Barta bounds for the 2sσ level of CH⁶⁺ at R = 2

An electron in ℝ³ has H = −½Δ − 6/r_A − 1/r_B in atomic units, with A and B fixed 2 apart. With ξ = (r_A+r_B)/2 and η = (r_B−r_A)/2, 2sσ is f(ξ)g(η), where f has one node and g has no node. We enclose its energy E without any integral.

Bounds are rounded outwards (lower ones down, upper ones up). Gaps come from the printed bounds.

For E = −(1/2)p², 2r_Ar_B(H−E) acts on fg as the sum of
X = −(ξ²−1)∂² − 2ξ∂ + p²(ξ²−1) − 14ξ and Y = −(1−η²)∂² + 2η∂ + p²(1−η²) − 10η.
X's second eigenvalue α and Y's lowest β grow with p and cancel at 2sσ, so α + β ≥ 0 at some p proves E ≥ −(1/2)p². Barta's inequality, applied between the nodes, keeps them within the ranges of Xf/f and Yg/g for trial functions with the right numbers of nodes. These ratios have poles unless Xf and Yg vanish at the nodes.

From below, take p = 3.14, t = (ξ−1)/(ξ+1) in [0,1), and f = (ξ+1)^(1.23) e^(−3.14ξ)h(t). Then Xf/f has the term (6.28×2.23 − 14)ξ ≥ 0.0044, and the rest is −8.9544 − 1.5129t − [t(1−t)²h″ + (1 − 12.1t − 1.46t²)h′]/h. Put h = (t−0.082)exp(∫v dt) with v ≈ 0.0146, which makes Xf vanish at 0.082. That makes the rest
3.2261 + 0.1795t − 0.0075t² − 0.0002t³,
which runs from 3.2261 at t = 0 to 3.3979 at 1. Adding the ξ term's 0.0044, α ≥ 3.230.
Put g = exp(∫v dη) with v = 3.56 − 0.14η. Then Yg/g = 9.8596 − 10η − 9.8596η² − (1−η²)(12.5336 − 0.9968η + 0.0196η²) + 2η(3.56 − 0.14η)
= −2.674 − 1.8832η + 2.3744η² − 0.9968η³ + 0.0196η⁴,
whose turning and end values are 2.6000 at η = −1, −3.1660 at 0.70, −3.1588 at 0.95 and −3.1600 at 1. So β ≥ −3.166, α + β ≥ 0.064, and E ≥ −(1/2)(3.14)² ≥ −4.930. Here and below, coefficients are shown rounded, but each step and value uses the exact ones.

From above, take p = 3.08, and f = (ξ+1)^(1.27) e^(−3.08ξ)h(t). Then Xf/f has the term (6.16×2.27 − 14)ξ ≤ −0.0168, and the rest is −9.093 − 1.613t − [t(1−t)²h″ + (1 − 11.78t − 1.54t²)h′]/h. Put h = (t−0.084)exp(∫v dt) with v ≈ 0.003, which makes Xf vanish at 0.084. That makes the rest
2.809 − 0.030t − 0.001t² − (8×10⁻⁶)t³,
which runs from 2.809 at t = 0 to 2.777 at 1. Adding the ξ term's −0.0168, α ≤ 2.80.
Put g = exp(∫v dη) with v = 4.91 − 1.54η. Then Yg/g = 9.486 − 10η − 9.486η² − (1−η²)(22.568 − 15.123η + 2.372η²) + 2η(4.91 − 1.54η)
= −13.082 + 14.943η + 7.630η² − 15.123η³ + 2.372η⁴,
whose turning and end values are −2.900 at η = −1, −16.818 at −0.42, −2.906 at 0.87 and −3.260 at 1. So β ≤ −2.90, α + β ≤ −0.1, and E ≤ −(1/2)(3.08)² ≤ −4.74.

At p = 3.14, α's floor 3.230 becomes −9.21 with the node 0.082 at 0.072 and 1.09 with the node 0.082 at 0.092. At p = 3.14, β's floor −3.166 becomes −10.28 without the coefficient 3.56 and −3.56 without the coefficient −0.14. Without (ξ+1)^(1.23), Xf/f would fall like −7.72ξ and give no bound.

Tuning p, the nodes and the polynomials in the two exponents, of the listed degrees in t and η, gives these bounds on E. It starts from a fit to the finite-difference results below. The slack is how far the floors lie under α and β at the true p.
degrees | lower | upper | gap/(−E) | slack under α, β | time
1, 0 | −8.14 | −1.53 | 135% | 0.0002, 7 | 90 ms
1, 1 | −4.91 | −3.76 | 23% | 0.0002, 0.04 | 70 ms
2, 2 | −4.90 | −4.78 | 2.5% | 2×10⁻⁶, 0.006 | 90 ms
2, 3 | −4.896 | −4.880 | 0.33% | 2×10⁻⁶, 0.0009 | 0.1 s
3, 4 | −4.8956 | −4.8933 | 0.047% | <10⁻⁶, 0.0002 | 0.2 s
4, 6 | −4.89546 | −4.89531 | 0.0031% | <10⁻⁶, 0.0002 | 0.2 s
5, 8 | −4.895460 | −4.895414 | 0.00094% | <10⁻⁶, 0.0002 | 0.2 s

Finite differences, uncertified, give E ≈ −4.89542 and α = −β ≈ 3.175, with f vanishing at t ≈ 0.082. At degree 2, the best Yg/g touches its floor at 0.73 (weight 0.54) and 1.00 (weight 0.46), the weights being the Lagrange multipliers of the search for the highest floor. As a distribution these have ⟨η⟩ = 0.85 and ⟨η²⟩ = 0.75, against the true 0.86 and 0.75.